The lowest π level of BLi⁷⁺ at R = 0.66, by local energies

In atomic units and in the 3D continuum, one electron has h = −∇²/2 − 5/r₁ − 3/r₂, with the two centres fixed 0.66 apart. Bound its lowest energy E with angular momentum 1 about the axis.

Final and intermediate bounds are rounded outwards (lower ones down, upper ones up), with their coefficients and those of P rounded in the safe direction. Gaps come from the printed bounds.

1. The united atom. Giving the centres 5/8 and 3/8 of the kinetic energy makes h an average of two atoms of charge 8, whose lowest level here has n = 2: E ≥ −8²/8 = −8.

2. Separation. Put ξ = (r₁ + r₂)/0.66, η = (r₂ − r₁)/0.66, x = (1 − η)/2 and ψ = ρe^(iφ)·(ξ + c)^σ·e^(βη − pξ)P(x), with σ = 5.28/(2p) − 2. Then hψ/ψ + 2p²/0.66² = (GP/P − f)/(2r₁r₂), where y = 1/(ξ + c),
f = σ[2pc + σ + 3 − 2(p(c² − 1) + c(σ + 1))y + (σ − 1)(c² − 1)y²] and GP = x(1 − x)(4(p² − β²)P + 4βP′ − P″) + (1 − 2x)((4β − 1.32)P − 2P′).
By Barta's inequality, P > 0 and GP ≥ P·max f prove that h, at angular momentum 1, is at least −2p²/R², with R the distance between the centres. P comes from the power series, and a polynomial is nonnegative on [0, 1] if its coefficients' running sums are. Here ρ and φ are cylindrical coordinates.
At p = 1.22, σ = 5.28/2.44 − 2 ≈ 0.16393, and c = 0.7 gives f ≤ 0.799 − 0.063y + 0.070y² ≤ 0.799 for 0 < y ≤ 1/1.7.
With β = 0.4, P = 1 − 0.3x + 0.5x² has GP − 0.799P = 0.081 + 0.2293x + 0.08082x² + 2.37088x³ − 2.6568x⁴, with running sums 0.081, 0.3103, 0.39112, 2.762, 0.1052.
So E ≥ −2·1.22²/0.66² = −7442/1089 ≥ −6.8338.
At p = 1.195, σ = 5.28/2.39 − 2 ≈ 0.20921, and c = 0.663 gives f ≤ 1.0029 − 0.0552y + 0.0928y² ≤ 1.0033 for 0 < y ≤ 1/1.663.
With β = 0.4, P = 1 − 0.362x + 0.457x² − 0.035x³ + 0.083x⁴ has GP − 1.0033P = 0.0007 + 0.0047346x − 0.0044283x² + 0.0030454x³ + 0.4872929x⁴ + 0.0208278x⁵ − 0.4209843x⁶, with running sums 0.0007, 0.0054346, 0.0010063, 0.0040517, 0.4913446, 0.5121724, 0.0911881.
So E ≥ −2·1.195²/0.66² ≥ −6.5566.
At p = 1.1931, σ = 5.28/2.3862 − 2 ≈ 0.21272, and c = 0.662 gives f ≤ 1.01946 − 0.05641y + 0.09408y² ≤ 1.01958 for 0 < y ≤ 1/1.662.
With β = 0.4, P = 1 − 0.37x + 0.449x² − 0.044x³ + 0.074x⁴ + 0.007x⁵ has GP − 1.01958P = 0.00042 + 0.00159504x − 0.0019835228x² + 0.00028693036x³ + 0.02511351308x⁴ + 0.41214909192x⁵ − 0.39853467948x⁶ − 0.03537765308x⁷, with running sums 0.00042, 0.00201504, 0.0000315172, 0.00031844756, 0.02543196064, 0.43758105256, 0.03904637308, 0.00366872.
So E ≥ −2·1.1931²/0.66² ≥ −6.5358.

3. A trial state. Take ρe^(iφ)·e^(−1.12ξ)Y with Y = 1 + 0.4η + 0.2η². The volume element is (ξ² − η²)dξ dη. So for charges Z₁ and Z₂ and a decay rate w in ξ, ⟨h⟩ = 2⟨w²(ξ² − 1) + (1 − η²)Y′²/Y² − R(Z₁ + Z₂)ξ − R(Z₁ − Z₂)η⟩/(R²⟨ξ² − η²⟩), with separate averages over ξ and η. The prefactor is harmonic, so it only changes the weights. The weight (ξ² − 1)e^(−2.24ξ) on ξ > 1 gives ⟨ξ⟩ = 9211/4536 and ⟨ξ²⟩ ≈ 4.62615. Also
Y² = 1 + 0.8η + 0.56η² + 0.16η³ + 0.04η⁴ and (1 − η²)Y′² = 0.16 + 0.32η − 0.32η³ − 0.16η⁴.
The weight (1 − η²)Y² has mean 1952/2625 on |η| < 1, and gives ⟨η⟩ = 19/122, ⟨η²⟩ = 41/183 and ⟨(1 − η²)Y′²/Y²⟩ = 8/61. So
⟨h⟩ ≈ 2(1.12²·3.62615 + 0.131148 − 5.28·2.03064 − 1.32·0.155738)/(0.66²(4.62615 − 0.224044)), and ⟨h⟩ ≤ −6.5161.

Result: −6.5358 ≤ E ≤ −6.5161. Relative to the trial state's total binding, 6.5161, the gaps are 22.8% (united atom), 4.9% (P of degree 2), 0.62% (P of degree 4) and 0.30% (P of degree 5). Numerical separation gives −6.5181 (uncertified), 0.0177 above the lower bound and 0.002 below the upper. At p = 1.1931, the best functions of ξ and η would have max f ≈ 1.012563 and min GP/P ≈ 1.029454 (uncertified), where the proof has 1.01958 for both.
With the centres' own energy 15/0.66, the total lies between 16.1914 and 16.2112, at least 19.3164 above the separated limit −25/8.

Second case. One electron has h = −∇²/2 − 5/r₁ − 3/r₂, with the two centres fixed 1.3 apart.

1. The united atom. As in the last case.

2. Separation. Put ξ = (r₁ + r₂)/1.3, η = (r₂ − r₁)/1.3, x = (1 − η)/2 and ψ = ρe^(iφ)·(ξ + c)^σ·e^(βη − pξ)P(x), with σ = 10.4/(2p) − 2. Then hψ/ψ + 2p²/1.3² = (GP/P − f)/(2r₁r₂), where y = 1/(ξ + c),
f = σ[2pc + σ + 3 − 2(p(c² − 1) + c(σ + 1))y + (σ − 1)(c² − 1)y²] and GP = x(1 − x)(4(p² − β²)P + 4βP′ − P″) + (1 − 2x)((4β − 2.6)P − 2P′).
At p = 2.24, σ = 10.4/4.48 − 2 ≈ 0.32143, and c = 0.76 gives f ≤ 2.163 − 0.037y + 0.093y² ≤ 2.173 for 0 < y ≤ 1/1.76.
With β = 0.8, P = 1 − 0.8x + 1.9x² has GP − 2.173P = 0.027 + 0.4088x + 0.17258x² + 32.83808x³ − 33.26976x⁴, with running sums 0.027, 0.4358, 0.60838, 33.44646, 0.1767.
So E ≥ −2·2.24²/1.3² ≥ −5.9380.
At p = 2.15, σ = 10.4/4.3 − 2 ≈ 0.41860, and c = 0.74 gives f ≤ 2.764 − 0.064y + 0.111y² ≤ 2.764 for 0 < y ≤ 1/1.74.
With β = 0.9, P = 1 − 0.89x + 1.34x² − 0.27x³ + 0.72x⁴ has GP − 2.764P = 0.016 + 0.01596x + 0.08574x² − 0.02022x³ + 8.16142x⁴ + 3.2895x⁵ − 10.98x⁶, with running sums 0.016, 0.03196, 0.1177, 0.09748, 8.2589, 11.5484, 0.5684.
So E ≥ −2·2.15²/1.3² = −1849/338 ≥ −5.4705.
At p = 2.122, σ = 10.4/4.244 − 2 ≈ 0.45052, and c = 0.73 gives f ≤ 2.9503 − 0.0609y + 0.1157y² ≤ 2.9538 for 0 < y ≤ 1/1.73.
With β = 0.9, P = 1 − 0.977x + 1.209x² − 0.442x³ + 0.465x⁴ + 0.002x⁵ + 0.14x⁶ has GP − 2.9538P = 0.0002 + 0.0011986x + 0.004529128x² + 0.001757296x³ + 0.017277064x⁴ + 0.003875552x⁵ + 3.431246832x⁶ − 1.265528032x⁷ − 2.06801504x⁸, with running sums 0.0002, 0.0013986, 0.005927728, 0.007685024, 0.024962088, 0.02883764, 3.460084472, 2.19455644, 0.1265414.
So E ≥ −2·2.122²/1.3² ≥ −5.3289.

3. A trial state. Take ρe^(iφ)·e^(−1.94ξ)Y with Y = 1 + 0.9η + 0.9η² + 0.4η³. The weight (ξ² − 1)e^(−3.88ξ) on ξ > 1 gives ⟨ξ⟩ = 18559/11834 and ⟨ξ²⟩ ≈ 2.616781. Also
Y² = 1 + 1.8η + 2.61η² + 2.42η³ + 1.53η⁴ + 0.72η⁵ + 0.16η⁶ and (1 − η²)Y′² = 0.81 + 3.24η + 4.59η² + 1.08η³ − 3.96η⁴ − 4.32η⁵ − 1.44η⁶.
The weight (1 − η²)Y² has mean 8719/7875 on |η| < 1, and gives ⟨η⟩ = 3159/8719, ⟨η²⟩ = 28957/95909 and ⟨(1 − η²)Y′²/Y²⟩ = 6930/8719. So
⟨h⟩ ≈ 2(1.94²·1.616781 + 0.7948159 − 10.4·1.568278 − 2.6·0.3623122)/(1.3²(2.616781 − 0.3019216)), and ⟨h⟩ ≤ −5.3026.

Result: −5.3289 ≤ E ≤ −5.3026. Relative to the trial state's total binding, 5.3026, the gaps are 50.9% (united atom), 12.0% (P of degree 2), 3.2% (P of degree 4) and 0.50% (P of degree 6). Numerical separation gives −5.3047 (uncertified). At p = 2.122, the best functions of ξ and η would have max f ≈ 2.94661 and min GP/P ≈ 2.99391 (uncertified), where the proof has 2.9538 for both.
With the centres' own energy 15/1.3, the total lies between 6.2095 and 6.2359, at least 9.3345 above the separated limit −25/8.

Third case. One electron has h = −∇²/2 − 5/r₁ − 3/r₂, with the two centres fixed 2 apart.

1. The united atom. As in the last case.

2. Separation. Put ξ = (r₁ + r₂)/2, η = (r₂ − r₁)/2, x = (1 − η)/2 and ψ = ρe^(iφ)·(ξ + c)^σ·e^(βη − pξ)P(x), with σ = 16/(2p) − 2. Then hψ/ψ + 2p²/2² = (GP/P − f)/(2r₁r₂), where y = 1/(ξ + c),
f = σ[2pc + σ + 3 − 2(p(c² − 1) + c(σ + 1))y + (σ − 1)(c² − 1)y²] and GP = x(1 − x)(4(p² − β²)P + 4βP′ − P″) + (1 − 2x)((4β − 4)P − 2P′).
At p = 3.3, σ = 16/6.6 − 2 ≈ 0.42424, and c = 0.8 gives f ≤ 3.70 + 0.05y + 0.09y² ≤ 3.76 for 0 < y ≤ 1/1.8.
With β = 1.5, P = 1 − 0.9x + 3.8x² + 1.7x³ + 8x⁴ has GP − 3.76P = 0.04 + 0.344x − 0.152x² − 0.16x³ + 291.944x⁴ − 6.272x⁵ − 276.48x⁶, with running sums 0.04, 0.384, 0.232, 0.072, 292.016, 285.744, 9.264.
So E ≥ −2·3.3²/2² = −5.445.
At p = 3.15, σ = 16/6.3 − 2 ≈ 0.53968, and c = 0.79 gives f ≤ 4.597 − 0.034y + 0.094y² ≤ 4.608 for 0 < y ≤ 1/1.79.
With β = 1.7, P = 1 − 0.91x + 2.39x² + 0.8x³ + 3.81x⁴ + 4.59x⁵ has GP − 4.608P = 0.012 + 0.00728x + 0.03858x² + 0.0146x³ + 0.19682x⁴ + 291.06458x⁵ − 159.8226x⁶ − 129.1167x⁷, with running sums 0.012, 0.01928, 0.05786, 0.07246, 0.26928, 291.33386, 131.51126, 2.39456.
So E ≥ −2·3.15²/2² ≥ −4.9613.
At p = 3.07, σ = 16/6.14 − 2 ≈ 0.60586, and c = 0.78 gives f ≤ 5.087 − 0.061y + 0.094y² ≤ 5.087 for 0 < y ≤ 1/1.78.
With β = 1.8, P = 1 − 0.95x + 1.58x² + 0.02x³ + 1.52x⁴ + 1.48x⁵ + 2.22x⁶ has GP − 5.087P = 0.013 + 0.01225x + 0.00832x² + 0.081448x³ − 0.086016x⁴ + 0.05264x⁵ + 147.853276x⁶ − 91.804696x⁷ − 54.921912x⁸, with running sums 0.013, 0.02525, 0.03357, 0.115018, 0.029002, 0.081642, 147.934918, 56.130222, 1.20831.
So E ≥ −2·3.07²/2² ≥ −4.7125.

3. A trial state. Take ρe^(iφ)·e^(−2.76ξ)Y with Y = 1 + 1.5η + 2η² + 2η³ + η⁴. The weight (ξ² − 1)e^(−5.52ξ) on ξ > 1 gives ⟨ξ⟩ = 10423/7498 and ⟨ξ²⟩ ≈ 2.00732. Also
Y² = 1 + 3η + 6.25η² + 10η³ + 12η⁴ + 11η⁵ + 8η⁶ + 4η⁷ + η⁸ and (1 − η²)Y′² = 2.25 + 12η + 31.75η² + 48η³ + 34η⁴ − 12η⁵ − 52η⁶ − 48η⁷ − 16η⁸.
The weight (1 − η²)Y² has mean 17047/6930 on |η| < 1, and gives ⟨η⟩ = 9712/17047, ⟨η²⟩ ≈ 0.425642 and ⟨(1 − η²)Y′²/Y²⟩ = 39516/17047. So
⟨h⟩ ≈ 2(2.76²·1.00732 + 2.31806 − 16·1.39010 − 4·0.569719)/(2²(2.00732 − 0.425642)), and ⟨h⟩ ≤ −4.5929.

Result: −4.7125 ≤ E ≤ −4.5929. Relative to the trial state's total binding, 4.5929, the gaps are 74.2% (united atom), 18.6% (P of degree 4), 8.0% (P of degree 5) and 2.6% (P of degree 6). Numerical separation gives −4.5945 (uncertified). At p = 3.07, the best functions of ξ and η would have max f ≈ 5.0784 and min GP/P ≈ 5.4482 (uncertified), where the proof has 5.087 for both.
With the centres' own energy 15/2, the total lies between 2.7875 and 2.9071, at least 5.9125 above the separated limit −25/8.